A lower bound from overlapping impurity models for a 12-site piece of the triangular lattice in the Hubbard model

The sites, with one orbital each, lie on a triangular grid:

         1
       2   3   4
 5   6   7       8
       9  10  11
        12

The 18 nearest-neighbour bonds are 1–2–3–4, 5–6–7, 9–10–11, 1–3, 2–6, 2–7, 3–7, 4–8, 6–9, 7–9, 7–10, 8–11, 9–12 and 10–12. The Hamiltonian is H = −t Σ hᵢⱼ + U Σ nᵢ↑nᵢ↓, where hᵢⱼ = Σσ (c†ᵢσ cⱼσ + h.c.) hops along a bond. Here t = 1 and U = 2, so energies are in units of t.

We bound E₀, the lowest energy of this finite lattice model with 14 electrons, by writing H as small impurity models plus free electrons.

Bounds are rounded outwards (lower ones down, upper ones up). Gaps and their percentages come from the printed numbers.

The one-electron levels are −3.627, −2.170, −1.629, −0.896, −0.311, 0, 0.477, 1, 1.386, 1.481, 2 and 2.289, so 14 free electrons close a shell below a gap of 0.523. The best determinant found, which breaks spin symmetry with |n↑ − n↓| up to 0.28, gives −7.971 and a Lanczos vector of spin 0 over 627,264 determinants gives E₀ ≤ −8.633. The difference, 0.662, serves as the correlation energy.

Let P be the spin-summed density matrix of free electrons at a temperature τ. For τ = 0.7, the best of seven tried for single sites, the chemical potential is 0.65 and the occupations, each rounded from its full value, are over 1.99, 1.96, 1.93, 1.80, 1.59, 1.43, 1.12, 0.75, 0.52, 0.47, 0.25 and 0.17. In P, site i is tied to just one other orbital, its bath fᵢ ∝ Σ Pᵢⱼcⱼ over j ≠ i. Since 2n↑n↓ = (n − 1)² + (n − 1), we take from H, for each site, the two-orbital piece (nᵢ − 1)² − vΣσ(c†ᵢσfᵢσ + h.c.) + a(nᵢ − 1) + b(Σσ f†ᵢσfᵢσ − 1), with fᵢ normalized. What remains has no interaction, and the lowest energies of all the parts add up to a lower bound, although the fᵢ overlap. A piece's lowest energy is taken over all electron numbers. Below, fᵢ is row i of 100P, rounded and without its smallest entries, for the first of the equivalent sites; v, a and b are tuned; and the slack is the piece's mean in the symmetry-averaged trial state less its bound.

sites | fᵢ ∝ | v | a | b | energy ≥ | slack
1, 12 | 39c₂ + 36c₃ − 15c₇ − 9c₄ − 9c₆ + 6c₁₂ − 3c₉ + 3c₁₁ − 2c₈ | 0.43 | −0.88 | −0.28 | −0.5576 | 0.090
2, 9 | 39c₁ + 34c₆ + 30c₃ + 29c₇ − 11c₉ − 10c₄ − 8c₁₀ − 6c₅ − 3c₁₂ + 2c₁₁ | 0.57 | −0.64 | −0.45 | −0.7511 | 0.115
3, 10 | 44c₄ + 36c₁ + 33c₇ + 30c₂ − 13c₆ − 8c₉ − 5c₈ − 5c₁₁ − 3c₅ | 0.64 | −0.7 | −0.53 | −0.8792 | 0.059
4, 11 | 46c₈ + 44c₃ − 10c₂ − 9c₁ − 8c₁₁ − 5c₁₀ − 3c₆ − 3c₇ + 3c₁₂ + 2c₅ + 2c₉ | 0.55 | −0.89 | −0.33 | −0.7633 | 0.050
5 | 47c₆ − 9c₇ − 6c₂ − 6c₉ − 3c₃ − 3c₁₀ + 2c₄ + 2c₁₁ | 0.34 | −1.14 | −0.19 | −0.5083 | 0.035
6 | 47c₅ + 34c₂ + 34c₉ + 29c₇ − 13c₃ − 13c₁₀ − 9c₁ − 9c₁₂ + 4c₈ − 3c₄ − 3c₁₁ | 0.69 | −0.67 | −0.41 | −0.9792 | 0.051
7 | 33c₃ + 33c₁₀ + 29c₂ + 29c₆ + 29c₉ − 15c₁ − 15c₁₂ − 9c₅ − 5c₈ − 3c₄ − 3c₁₁ | 0.57 | −0.68 | −0.45 | −0.7540 | 0.069
8 | 46c₄ + 46c₁₁ − 5c₃ − 5c₇ − 5c₁₀ + 4c₆ − 2c₁ − 2c₁₂ | 0.59 | −0.95 | −0.43 | −0.8286 | 0.048

The 12 pieces add up to at least −8.9725. H's one-body matrix less theirs has eigenvalues e = −0.698, 0.554, 0.902, 1.201, 1.281, 1.284, 1.288, 1.289, 1.500, 1.521, 1.934 and 2.264, and the remainder is Σ e(n − 1) over those orbitals, plus (U/2)(14 − 12) = 2. With 14 electrons Σ e(n − 1) is at least −2.696, so E₀ ≥ 2 − 2.696 − 8.9725 = −9.6685. The 12 pieces' slacks add up to 0.831, which is 80% of the 1.0355 between this and the upper bound. The pieces take so much hopping that the gap at the Fermi level shrinks from 0.523 to almost nothing in the remainder.

With P unrounded, τ sets how far the baths reach. A piece can also be a bond with its baths (orthogonalized to it and each other), any one-body terms and tuned shares of U. Each bound is found and verified in about 0.2 s for sites and 1.0 s for bonds, and gaps are shares of the correlation energy.

τ | neighbours' share of Σ Pᵢⱼ², i ≠ j | E₀ ≥ from 12 sites | gap | E₀ ≥ from 18 bonds | gap
0.1 | 74% | −10.121 | 225% | −9.180 | 83%
0.2 | 78% | −9.908 | 193% | −9.191 | 84%
0.3 | 82% | −9.750 | 169% | −9.184 | 83%
0.5 | 88% | −9.650 | 154% | −9.175 | 82%
0.7 | 92% | −9.641 | 152% | −9.197 | 85%
1 | 96% | −9.661 | 155% | −9.235 | 91%
2 | 99% | −9.715 | 163% | −9.314 | 103%

Without baths, the bounds and gaps are −12.283 (551%) for sites, −11.346 (410%) for bonds, −10.251 (244%) for triples and −9.847 (183%) for connected sets of four. At best, −9.175 ≤ E₀ ≤ −8.633. At other U, the best of those temperatures give:

U | best determinant | E₀ ≤ | τ | E₀ ≥ from sites | gap | τ | E₀ ≥ from bonds | gap
0.5 | −14.2116 | −14.2530 | 0.1 | −14.3760 | 297% | 0.1 | −14.2985 | 110%
1 | −12.121 | −12.287 | 0.2 | −12.719 | 260% | 0.1 | −12.440 | 92%
4 | −0.904 | −2.324 | 1 | −4.204 | 132% | 1 | −3.436 | 78%
8 | 9.110 | 7.814 | 2 | 4.896 | 225% | 2 | 6.150 | 128%